Delsarte–Yudin bounds for 52 pure states on ℂP⁴ with the logarithmic repulsion −ln r

N = 52 pure states of a system with 5 levels act as classical particles. Unit vectors x and y have the distance r = √(1 − |⟨x,y⟩|²). The energy E sums −ln r over all 1326 pairs, and E₀ is its minimum.

Bounds are rounded outwards (lower ones down, upper ones up). Gaps come from the printed bounds, and shares of the gap are rounded so that they add up.

With t = |⟨x,y⟩|², a pair has f(t) = −½ ln(1 − t). The zonal polynomials of ℂP⁴ are P₁ = (5t − 1)/4, P₂ = (21t² − 12t + 1)/10, P₃ = (84t³ − 84t² + 21t − 1)/20, P₄ = (330t⁴ − 480t³ + 216t² − 32t + 1)/35, … By the addition theorem, each structure factor S_k = 1 + (1/26) Σ_pairs P_k(t) is a sum of squares. For h = Σ c_k P_k,
E = 1352 c₀ − 26 h(1) + Σ_pairs (f − h) + 26 Σ_(k≥1) c_k S_k,
so E₀ ≥ 1352 c₀ − 26 h(1) if h ≤ f and c₁, c₂, … ≥ 0.

Where should h touch f? The uniform moments are ⟨t^j⟩ = 1/5, 1/15, 1/35, … If S₁ to S_m vanished, a particle's 51 partners would have Σ t^j = 52⟨t^j⟩ − 1 = 47/5, 37/15, 17/35, … up to j = m. Rule m, the Gauss or Radau quadrature for these sums, puts w partners at each root t of a polynomial. As f's derivatives are nonnegative, its Hermite interpolant there is an h ≤ f. Each has c_k ≥ 0, and proves E₀ ≥ 26 Σ w f. The last column is the rule's own 1 + Σ w P_(m+1)(t), which no real configuration can make negative. All entries are calculated from the unrounded t and w.
m | polynomial | t (w) | f(t) | lower bound | S_(m+1)
1 | 255t − 47 | 0.184 (51) | 0.1019 | 135.06 | −1.5
2 | t(141t − 37) | 0 (15.18), 0.262 (35.82) | 0, 0.1522 | 141.738 | 0.68
At m = 3, 567t² − 24t − 23 has a root outside (0, 1). Rule 2 has S₄ = 1.8, S₅ = 0.41, S₆ = 1.2, S₇ = 0.98, S₈ = 1.0, and nothing negative up to k = 14, so by duality those degrees add nothing.

For an explicit h of degree 2, round the nodes to 0, 0.25, 0.25 (doubled where h is tangent). Calculated unrounded and shown to 6 decimals, f's divided differences are
order 0: 0, 0.143841, 0.143841
order 1: 0.575364, 0.666667
order 2: 0.36521
h = 0.575364t + 0.36521t(t − 0.25)
= 0.484062t + 0.36521t²
= 0.12116 + 0.554202 P₁ + 0.17391 P₂.
Here f − h = t(t − 0.25)² f⁽³⁾(ξ)/6 ≥ 0, h(1) = 0.849272 and E₀ ≥ 141.72.

The best of 1000 numerical descents has, numerically, 12 kinds of site, with t from 0 to 0.369. Its verified energy gives 141.738 ≤ E₀ ≤ 142.055. Random positions average 165.75, so the correlation energy (the amount that the upper bound saves) is 23.70. Relative to the correlation energy, the gap is 30% at degree 1 and 1.3% at 2.

Of the remaining gap of 0.317, Σ (f − h) supplies 81.5% (all shares are uncertified, and from unrounded values). Here the trial's pairs are assigned to the relaxed optimum's nearest shell in t:
r | partners, relaxed | partners, trial | share of gap
0.859 | 35.8 | 34.5 | 49.9%
1.000 | 15.2 | 16.5 | 31.6%
The S_k supply 18.5%. Forbidding P_k at degree 2 adds the last column to the relative gap. A 0 means zero within the solvers' tolerance.
k | c_k | relaxed S_k | trial S_k | share of gap | loss
1 | 0.556 | 0 | 4.8×10⁻⁵ | 0.2% | 598%
2 | 0.178 | 0 | 0.012 | 18.3% | 28%

No slack term can exceed the gap, so a ground state has every r ≥ 0.35 (by interval bounds on the last f − h; the trial's least is 0.795) and S₁ ≤ 0.317/(26c₁) ≤ 0.022.